Boundary terms in a cluster bound for the Kondo–Heisenberg model on the kagome lattice at n = 5/9

Spin-½ electrons move on an infinite two-dimensional lattice with sites A, B and C in each cell. Each site i also has a localized spin ½, labelled i′. Each cell's bonds, with the far end's cell offset in brackets, are A–B, A–C, B–C, B–A(1,0), C–A(0,1), B–C(1,−1). Each site has four bonds.

  H = Σ_bonds [−t T_ij + J′ S_i′·S_j′] + Σ_sites J_K S_i·S_i′,

with T_ij = Σ_σ (c†_iσ c_jσ + h.c.), n_i = n_i↑ + n_i↓ and S_i the spin at i. Here t = 1, J′ = 0.5 and J_K = 1.5. There are n = 5/9 electrons per site, or 5/3 per cell, and e is the ground-state energy per site.

Take the cluster A00 B00 C00 A01, with sites numbered 1 to 4 in that order. Sites are named by position, so B10 is site B of cell (1,0). Which equalities between the means of equivalent operators raise its lower bound on e most, starting from equal weights?

Bounds are rounded outwards (lower ones down, upper ones up). Gaps and percentages come from the printed numbers.

Averaging a ground state over the lattice's symmetries keeps its energy and gives equivalent terms equal means. All sites are equivalent. So if a cluster operator h has the same total coefficient, for each type of term, as one cell of H − μ Σ n_i, then 3e − (5/3)μ = ⟨h⟩, which is at least the lowest level λ of h over all sectors of particle number and Sᶻ. Each bound has its own best μ, and a cluster's means refer to a mixture of the lowest states of h with the right density. The cluster has the bonds 12 13 23 34. Equal weights give
  h = −1.5(T_12 + T_13 + T_23 + T_34) + 1.125(S_1·S_1′ + S_2·S_2′ + S_3·S_3′ + S_4·S_4′) + 0.75(S_1′·S_2′ + S_1′·S_3′ + S_2′·S_3′ + S_3′·S_4′) − μ[0.75(n_1 + n_2 + n_3 + n_4)],
and e ≥ −2.6265 at μ ≈ −0.94. The largest sector has 346 states. Some of the means that should agree are (uncertified)
  S_1·S_1′ −0.060, S_2·S_2′ −0.060, S_3·S_3′ −0.039, S_4·S_4′ −0.108;
  T_12 1.128, T_13 1.234, T_23 1.234, T_34 0.746;
  S_1′·S_2′ −0.736, S_1′·S_3′ −0.0004, S_2′·S_3′ −0.0004, S_3′·S_4′ −0.686;
  n_1 0.578, n_2 0.578, n_3 0.744, n_4 0.321.

Upper bounds come from trial states. Uncorrelated sites, filled at random so as to minimize just the on-site terms, have energy −0.625. A Fermi sea among frozen local spins (hardly any net spin) gives e ≤ −1.6848. Separate strips holding 5/6 of the bonds, in matrix-product states of bond dimension 120, give e ≤ −1.6689. A gap is the distance from a lower bound to −1.6848, relative to the energy −0.625 + 1.6848 = 1.0598 gained over the uncorrelated sites.

If operators F and G are equivalent in the lattice, a multiple of F − G may be added to h, and the best one forces ⟨F⟩ = ⟨G⟩. We write X_ij = Σ_σ (c†_iσ c_jσ + h.c.) n_i,−σ, Y_ij = Σ_σ (c†_iσ c_jσ + h.c.)(n_i,−σ − n_j,−σ)² and S_ij = ½ c†_i σ c_j + h.c. (σ being the Pauli matrices). For the five types of operator whose means disagree most, among simple ones on up to three orbitals, imposing just the most violated relation gives
  S_2′·S_3′ − S_1′·S_2′, with mean 0.735: e ≥ −2.5968;
  n_1 S_2′·S_3′ − n_3 S_1′·S_2′, with mean 0.555: e ≥ −2.5930;
  n_3 S_2′·S_3′ − n_3 S_3′·S_4′, with mean 0.512: e ≥ −2.5927;
  T_23 − T_34, with mean 0.488: e ≥ −2.5857;
  n_3 − n_4, with mean 0.423: e ≥ −2.5373.
Each step below makes such trials and keeps the best, reoptimizing all coefficients. An arrow is a translation, and ~ another symmetry.
step | F | G | their sites | ⟨F⟩, ⟨G⟩ before | both after | lower bound | its rise as a share of the starting gap
1 | n_3 | n_4 | C00 ~ A01 | 0.744, 0.321 | 0.540 | −2.5373 | 9.5%
2 | S_2′·S_3′ | S_1′·S_2′ | B00 C00 ~ A00 B00 | −0.001, −0.735 | −0.420 | −2.5108 | 2.8%
3 | S_1′·S_3′ | S_3′·S_4′ | A00 C00 ~ C00 A01 | 0.113, −0.514 | −0.410 | −2.4780 | 3.5%
4 | S_1′·S_2′ | S_3′·S_4′ | A00 B00 ~ C00 A01 | −0.153, −0.410 | −0.247 | −2.4573 | 2.2%
5 | S_3·S_3′ | S_4·S_4′ | C00 ~ A01 | −0.043, −0.254 | −0.074 | −2.4159 | 4.4%
6 | T_12 | T_34 | A00 B00 ~ C00 A01 | 1.100, 0.942 | 1.026 | −2.4127 | 0.3%
7 | n_3 n_4 | n_1 n_2 | C00 A01 ~ A00 B00 | 0.211, 0.132 | 0.170 | −2.3995 | 1.4%
8 | X_43 | X_23 | A01 C00 ~ B00 C00 | 0.296, 0.250 | 0.279 | −2.3979 | 0.2%
9 | X_41 | X_14 | A01 A00 ~ A00 A01 | 0.254, 0.185 | 0.197 | −2.3963 | 0.2%
10 | S_3′·S_13 | S_1′·S_12 | C00 A00 ~ A00 B00 | −0.017, −0.091 | −0.038 | −2.3926 | 0.4%
11 | S_3′·S_23 | S_2′·S_12 | C00 B00 ~ B00 A00 | −0.014, −0.074 | −0.026 | −2.3904 | 0.2%
12 | Y_23 | Y_13 | B00 C00 ~ A00 C00 | 0.553, 0.506 | 0.529 | −2.3898 | 0.1%
13 | S_1·S_2′ | S_3′·S_4 | A00 B00 ~ C00 A01 | 0.029, −0.023 | 0.021 | −2.3892 | 0.1%
14 | X_31 | X_13 | C00 A00 ~ A00 C00 | 0.287, 0.258 | 0.276 | −2.3883 | 0.1%
15 | n_2 S_3′·S_4′ | n_4 S_2′·S_3′ | B00 C00 A01 ~ A01 B00 C00 | −0.116, −0.166 | −0.127 | −2.3873 | 0.1%

At step 5 the largest mismatch, 0.249 between T_12 and T_34, would have gained 0.0082, against 0.0414 for the one kept. Steps 7, 8, 9, 10, 11, 12, 13, 14 and 15 bring in operators that h did not contain. Rounded to three decimals, the final certificate, at μ = −1.528, adds to h
  1.286(n_3 − n_4) + 0.304(S_2′·S_3′ − S_1′·S_2′) + 0.256(S_1′·S_3′ − S_3′·S_4′) + 0.531(S_1′·S_2′ − S_3′·S_4′) + (S_3·S_3′ − S_4·S_4′) + 0.55(T_12 − T_34) + 0.679(n_3 n_4 − n_1 n_2) + 0.352(X_43 − X_23) + 0.102(X_41 − X_14) + 0.218(S_3′·S_13 − S_1′·S_12) + 0.27(S_3′·S_23 − S_2′·S_12) + 0.049(Y_23 − Y_13) + 0.106(S_1·S_2′ − S_3′·S_4) + 0.336(X_31 − X_13) + 0.1(n_2 S_3′·S_4′ − n_4 S_2′·S_3′).
With 0, 1, 2, … electrons the lowest levels are about −0.80, −3.45, −4.615, −4.616, −4.616, −4.10, −2.59, 1.92, 8.29. The proved minimum gives e ≥ [−4.6162 − 1.528 × 5/3]/3 ≥ −2.3877. A separate certificate, not shown, has less rounded coefficients, and its own minimum over all particle numbers gives −2.3873.

Optimizing the weights of H's terms imposes 12 relations and gives −2.3804. Whole families (on any orbitals, primed or not), with d_i = n_i↑ n_i↓, P_ij = c†_i↑ c†_i↓ c_j↓ c_j↑ + h.c. and R_kij = c†_k↑ c†_k↓ (c_i↓ c_j↑ + c_j↓ c_i↑) + h.c., add to that:
family | more relations | lower bound | share of that gap closed
+ S_k·S_ij | 17 | −2.3649 | 2.2%
+ n_k S_i·S_j | 46 | −2.3683 | 1.7%
+ d_k S_i·S_j | 46 | −2.3765 | 0.6%
+ S_i·S_j | 12 | −2.3784 | 0.3%
+ n_i d_j | 9 | −2.3798 | 0.1%
+ X_ij | 9 | −2.3798 | 0.1%
+ the families on up to two orbitals together | 45 | −2.3770 | 0.5%
The single families' largest mismatches at the optimized weights are S_4′·S_34 −0.013 against S_3′·S_34 −0.076; n_4 S_3′·S_4′ −0.105 against n_3 S_1′·S_3′ −0.133; d_4 S_3′·S_4′ −0.012 against d_3 S_3′·S_4′ −0.018; S_1·S_3′ 0.028 against S_3′·S_4 −0.015; n_4 d_3 0.006 against n_3 d_1 0.004; X_41 0.234 against X_14 0.223.
The families Y_ij, n_k T_ij, n_i n_j, d_i, P_ij, d_k T_ij, R_kij and d_i d_j, with 27 relations in all, gain next to nothing alone and have no row.

The gap 0.6922 of the bound −2.3770 splits among the terms of H by the difference of their uncertified means:
term | coefficient per site | mean in the bound | in the best trial state | part of the gap
S_i·S_i′ | 1.5 | −0.0839 | −0.0289 | 0.0825
T_ij | −2 | 1.0031 | 0.7582 | 0.4898
S_i′·S_j′ | 1 | −0.2449 | −0.1250 | 0.1199

Result: −2.3649 ≤ e ≤ −1.6848, a gap of 64%. The lower bound comes from adding the family S_k·S_ij, by a separate certificate that is not shown.